Delsarte–Yudin bounds for 120 axes on ℝP¹¹ with the Riesz repulsion 1/r⁸

N = 120 undirected axes in ℝ¹² act as classical particles. Two at an angle θ have the distance r = sin θ. The energy E sums 1/r⁸ over all 7140 pairs, and E₀ is its minimum.

Bounds are rounded outwards (lower ones down, upper ones up). Gaps come from the printed bounds.

With t = cos²θ, a pair has f(t) = 1/(1 − t)⁴. The zonal polynomials of ℝP¹¹ are P₁ = (12t − 1)/11, P₂ = (224t² − 84t + 3)/143, P₃ = (384t³ − 288t² + 48t − 1)/143, P₄ = (12672t⁴ − 14784t³ + 5040t² − 504t + 7)/2431, … By the addition theorem, each structure factor S_k = 1 + (1/60) Σ_pairs P_k(t) is a sum of squares. For h = Σ c_k P_k,
E = 7200 c₀ − 60 h(1) + Σ_pairs (f − h) + 60 Σ_(k≥1) c_k S_k,
so E₀ ≥ 7200 c₀ − 60 h(1) if h ≤ f and c₁, c₂, … ≥ 0.

Where should h touch f? The uniform moments are ⟨t^j⟩ = 1/12, 1/56, 5/896, … If S₁ to S_m vanished, a particle's 119 partners would have Σ t^j = 120⟨t^j⟩ − 1 = 9, 8/7, −37/112, … up to j = m. Rule m, the Gauss or Radau quadrature for these sums, puts w partners at each root t of a polynomial. As f's derivatives are nonnegative, its Hermite interpolant there is an h ≤ f. Each has c_k ≥ 0, and proves E₀ ≥ 60 Σ w f. The last column is the rule's own 1 + Σ w P_(m+1)(t), which no real configuration can make negative. All entries are calculated from the unrounded t and w.
m | polynomial | t (w) | f(t) | lower bound | S_(m+1)
1 | 119t − 9 | 0.076 (119) | 1.370 | 9779 | −0.72
2 | t(63t − 8) | 0 (48.13), 0.127 (70.88) | 1.000, 1.722 | 10208.2 | 1.3
At m = 3, 784t² + 707t − 61 has a root outside (0, 1). Rule 2 has S₄ = 1.1, S₅ = 0.87, S₆ = 1.1, S₇ = 0.94, S₈ = 1.0, and nothing negative up to k = 14, so by duality those degrees add nothing.

For an explicit h of degree 2, round the nodes to 0, 0.13, 0.13 (doubled where h is tangent). Calculated unrounded and shown to 5 decimals, f's divided differences are
order 0: 1, 1.74551, 1.74551
order 1: 5.73471, 8.02535
order 2: 17.62025
h = 1 + 5.73471t + 17.62025t(t − 0.13)
= 1 + 3.44408t + 17.62025t²
= 1.60165 + 9.21403 P₁ + 11.24864 P₂.
Here f − h = t(t − 0.13)² f⁽³⁾(ξ)/6 ≥ 0, h(1) = 22.0643 and E₀ ≥ 10208.

The best of 298 numerical descents has, numerically, 120 inequivalent sites, with t from 0 to 0.222. Its verified energy gives 10208.2 ≤ E₀ ≤ 10262.8. Random positions average 14507, so the correlation energy (the amount that the upper bound saves) is 4244. Relative to the correlation energy, the gap is 11% at degree 1 and 1.3% at 2.

Of the remaining gap of 54.6, Σ (f − h) supplies 88.8% (all shares are uncertified, and from unrounded values). Here the trial's pairs are assigned to the relaxed optimum's nearest shell in t:
r | partners, relaxed | partners, trial | share of gap
0.934 | 70.9 | 61.23 | 54.7%
1.000 | 48.1 | 57.77 | 34.1%
The S_k supply 11.2%. Forbidding P_k at degree 2 adds the last column to the relative gap. A 0 means zero within the solvers' tolerance.
k | c_k | relaxed S_k | trial S_k | share of gap | loss
1 | 9.16 | 0 | 0.00019 | 0.2% | 72%
2 | 11.1 | 0 | 0.0090 | 11.0% | 10%

No slack term can exceed the gap, so a ground state has every r ≥ 0.59 (by interval bounds on the last f − h; the trial's least is 0.882) and S₁ ≤ 54.6/(60c₁) ≤ 0.10.